Effective mass along ∇x from the ground state's density, in an orthorhombic lattice with space group Pba2

In the infinite continuum, H = −∇² + (∇²√ρ)/√ρ has ground state √ρ, where

ρ = 1 − 0.15 C₁ − 0.25 C₂ − 0.25 C₃ − 0.5 C₄
C₁ = cos z
C₂ = sin z
C₃ = cos x cos y
C₄ = sin 2x sin y cos z

The coordinates are the phases of the reciprocal basis vectors, in which ∇² = ∂x² + 1.5∂y² + 2∂z². For small k along ∇x the lowest band is φ|k|². Bound φ = m/m*, which is also a mean-field condensate's superfluid fraction at this density.

Bounds are rounded outwards (lower ones down, upper ones up). Percentages come from the printed numbers.

For periodic u, the state √ρ exp(iκ(x + u)) has energy κ²J, where J = ⟨ρ|∇(x + u)|²⟩ is a mean over the cell. The best u is exact to order κ², so φ = min J. Subdividing the cell proves 0.26 ≤ ρ ≤ 1.74, so φ ≥ 0.26. By Cauchy–Schwarz, any conserved current also gives a lower bound. A uniform one gives φ ≥ 1/⟨1/ρ⟩ ≥ 0.89, and straight streamlines (Leggett) the mean of each line's harmonic mean, φ ≥ 0.94. At fixed x, ρ averages to 1, so no u(x) improves on φ ≤ 1.

Any u has a residual r = ∇·ρ∇(x + u), and correcting it would lower J by exactly ⟨r (−∇·ρ∇)⁻¹ r⟩. Replacing ρ there by its extremes puts the minimum between J − R/0.26 and J − R/1.74, where R = ⟨r (−∇²)⁻¹ r⟩. These 15 waves are needed, with −∇²f = tf:

wave | t | mean square
f₁ = sin x cos y | 2.5 | 1/4
f₂ = cos 2x sin y cos z | 7.5 | 1/8
f₃ = sin 2x | 4 | 1/2
f₄ = sin x cos y sin z | 4.5 | 1/8
f₅ = sin x cos y cos z | 4.5 | 1/8
f₆ = cos 2x sin y | 5.5 | 1/4
f₇ = cos x sin 2y cos z | 9 | 1/8
f₈ = sin 2x cos 2y | 10 | 1/4
f₉ = cos 2x sin y sin 2z | 13.5 | 1/8
f₁₀ = cos 2x sin y cos 2z | 13.5 | 1/8
f₁₁ = sin 4x | 16 | 1/2
f₁₂ = cos 3x sin 2y cos z | 17 | 1/8
f₁₃ = sin 4x cos 2y | 22 | 1/4
f₁₄ = sin 4x cos 2z | 24 | 1/4
f₁₅ = sin 4x cos 2y cos 2z | 30 | 1/8

∇x·∇C₁ = 0, ∇x·∇C₂ = 0, ∇x·∇C₃ = −f₁ and ∇x·∇C₄ = 2 f₂. So u = 0 has r = 0.25 f₁ − f₂ and R = 0.25²×(1/4)/2.5 + 1²×(1/8)/7.5 ≈ 0.0229167, giving 0.911 ≤ φ ≤ 0.987, which gains nothing from below. Next vary u in f₁ and f₂.

−∇·(C₁∇f₁) = (5/2) f₅
−∇·(C₂∇f₁) = (5/2) f₄
−∇·(C₃∇f₁) = (1/2) f₃ + (5/4) f₈
−∇·(C₄∇f₁) = (1/2) f₇ − (3/2) f₁₂
−∇·(C₁∇f₂) = (11/4) f₆ + (19/4) f₁₀
−∇·(C₂∇f₂) = (19/4) f₉
−∇·(C₃∇f₂) = (7/4) f₇ + (11/4) f₁₂
−∇·(C₄∇f₂) = f₁₁ − (11/8) f₁₃ + (3/2) f₁₄ − (15/8) f₁₅

With coefficients c₁ and c₂, J = 1 − 0.125 c₁ + 0.25 c₂ + 0.625 c₁² + 0.9375 c₂². Near its minimum, u = 0.1 f₁ − 0.13 f₂ has J ≈ 0.97709 and
r = −0.025 f₂ + 0.0125 f₃ + 0.0625 f₄ + 0.0375 f₅ − 0.053625 f₆ − 0.031875 f₇ + 0.03125 f₈ − 0.154375 f₉ − 0.092625 f₁₀ − 0.065 f₁₁ − 0.164375 f₁₂ + 0.089375 f₁₃ − 0.0975 f₁₄ + 0.121875 f₁₅.
Then R ≈ 0.00123 (its largest parts being 18% from f₉, 16% from f₁₂ and 11% from f₁₁), so 0.9723 ≤ φ ≤ 0.9764. The best u has the symmetry of ∇x·∇ρ, and all such waves up to a cutoff give:

symmetrized waves in u | J ≤ | φ ≥ | φ ≤ | width/(1 − φ) | time
13 with t ≤ 7.5 | 0.9768 | 0.9729 | 0.9762 | 14% | 0.8 ms
30 with t ≤ 13.5 | 0.9764 | 0.9738 | 0.9761 | 9.4% | 1 ms
67 with t ≤ 23 | 0.97587 | 0.97497 | 0.97574 | 3.2% | 6 ms
150 with t ≤ 39.5 | 0.975607 | 0.975527 | 0.975595 | 0.28% | 8 ms
335 with t ≤ 67.5 | 0.9755828 | 0.9755734 | 0.9755814 | 0.033% | 17 ms

So 1.0250297 ≤ m*/m ≤ 1.0250382. Second order in ρ − 1 gives 1 − 0.0229167, which is provably too high, by about 6.2% of 1 − φ. Along ∇y, φ lies in [0.9833, 0.9834], so that direction is lighter. Along ∇z, φ lies in [0.9463, 0.9464], so that direction is heavier.

Changing the modulation gives:

ρ | second order | certified φ
1 − 0.075 C₁ − 0.125 C₂ − 0.125 C₃ − 0.25 C₄ | 0.9943 | [0.9941, 0.9942]
1 − 0.25 C₂ − 0.25 C₃ − 0.5 C₄ | 0.9771 | [0.9759, 0.9760]
1 − 0.15 C₁ − 0.25 C₃ − 0.5 C₄ | 0.9771 | [0.9760, 0.9761]
1 − 0.15 C₁ − 0.25 C₂ − 0.5 C₄ | 0.9833 | [0.9823, 0.9824]
1 − 0.15 C₁ − 0.25 C₂ − 0.25 C₃ | 0.9938 | [0.9935, 0.9936]